Spin- and valley-polarized electrons in graphene's n = 1 Landau level at ν = 1/2 with Coulomb repulsion: bounds in the thermodynamic limit

Spin- and valley-polarized electrons are restricted to graphene's n = 1 Landau level of the infinite plane, at filling ν = 1/2. In units of the magnetic length ℓ and e²/ℓ, the potential's Fourier transform is 2πf(q)/q with f = 1, the level's form factor is F(q) exp(−q²/4) with F = 1 − (1/4) q², and a uniform background cancels the q = 0 term. Bound e, the least energy per particle of a translation-invariant state.

Bounds are rounded outwards (lower ones down, upper ones up). Gaps come from the printed numbers.

A full level has the exchange energy −X, with X = ½∫ f F² exp(−q²/2) dq ≈ 0.43083 (rounded up), and uniform Hartree–Fock has e₀ = −νX ≈ −0.2154. Fourier components b_G of the local filling add Σ b_G² U(G)/(2ν), where U is the direct minus the exchange potential. These periodic states (the crystals are triangular), averaged over translations, bound e from above. Each shows its first shells with |b_G| > 0.002, with U at the unrounded G, and r collects the other shells and the rounding.
Stripes of wave number 1.55, G ≈ 1.55, 4.65, 7.75: e₀ + 1·[2·0.318²·(−0.630) + 2·0.106²·(−0.228) + 2·0.064²·(−0.131) + r] ≤ −0.349, with r ≈ −0.0006.
Electron crystal, G ≈ 1.90, 3.30, 5.04: e₀ + 1·[6·0.199²·(−0.596) + 6·0.043²·(−0.346) + 12·0.005²·(−0.208) + r] ≤ −0.3613, with r ≈ −0.0004.
Two-electron bubbles, G ≈ 1.35, 2.33, 2.69: e₀ + 1·[6·0.173²·(−0.607) + 6·0.045²·(−0.511) + 6·0.068²·(−0.441) + r] ≤ −0.352, with r ≈ −0.0095.
Three-electron bubbles, G ≈ 1.10, 1.90, 2.20: e₀ + 1·[6·0.169²·(−0.497) + 6·0.053²·(−0.596) + 6·0.066²·(−0.539) + r] ≤ −0.334, with r ≈ −0.01.

The pair projector on relative angular momentum m has the Fourier transform 4π L_m(q²) exp(−q²/2), with Laguerre's L_m. A positive-definite interaction costs at least its Hartree energy less its self-energy, which for that projector is ν − (−1)^m per particle. Pairs with even m don't occur, so their energies can be changed freely, and the others can be lowered. So add any pair energies w_m with w_m ≤ 0 for odd m and P(q) = f F² + 2q Σ w_m L_m(q²) ≥ 0 for q ≥ 0. Then e ≥ −X − (1/2) Σ_even w_m + (3/2) Σ_odd w_m.
With w₀, …, w₈ = −0.027, 0, 0.007, 0, 0.012, 0, −0.004, −0.002, 0, Σ w_m L_m(x) = −0.014 − 0.024 x − 0.023 x²/2! + 0.102 x³/3! − 0.118 x⁴/4! + 0.066 x⁵/5! − 0.018 x⁶/6! + 0.002 x⁷/7!, at x = q². An exact root count shows P ≥ 0, with local minima of 0.0068 at q ≈ 1.89 and 0.0025 at q ≈ 2.45. So e ≥ −0.43083 + (−1/2)·(−0.012) + (3/2)·(−0.002) ≥ −0.4279.

The table gives the best such bound, with w_m to six places, as more m are used, so its rows are separate certificates that can beat the more coarsely rounded working above. It also describes the dual optimum (uncertified): the rings where P = 0, which carry all its structure factor, and its pairs per particle in each channel, which would be 1 without correlations.
m ≤ | e ≥ | gap | first rings, q | pairs, m = 1, 3, … | time
0 | −0.4309 | 48% | – | – | 60 ms
2 | −0.4309 | 48% | – | – | 0.1 s
4 | −0.4309 | 48% | – | – | 0.3 s
6 | −0.4309 | 48% | – | – | 0.3 s
8 | −0.4265 | 45% | 1.89, 2.46, 4.93 | 0.08, 2.32, 0.85, 0 | 0.3 s
12 | −0.4262 | 44% | 1.88, 2.43, 4.82 | 0.08, 2.31, 0.82, 0 | 0.3 s
20 | −0.4262 | 44% | 1.87, 2.43, 4.80 | 0.09, 2.31, 0.82, 0 | 0.3 s
32 | −0.4261 | 44% | 1.86, 2.38, 4.78 | 0.09, 2.32, 0.78, 0.03 | 0.8 s
So −0.4261 ≤ e ≤ −0.3613, with the lower bound from the row m ≤ 32, whose own certificate isn't printed. Gaps are shares of e₀ − (−0.3613) = 0.1459, and include the trial state's error.

Other fillings, with m ≤ 20:
ν | e ≥ | e ≤ | best state tried
1/6 | −0.2992 | −0.2868 | electron crystal
1/4 | −0.3525 | −0.3263 | electron crystal
1/3 | −0.3890 | −0.3462 | electron crystal
2/5 | −0.4081 | −0.3544 | electron crystal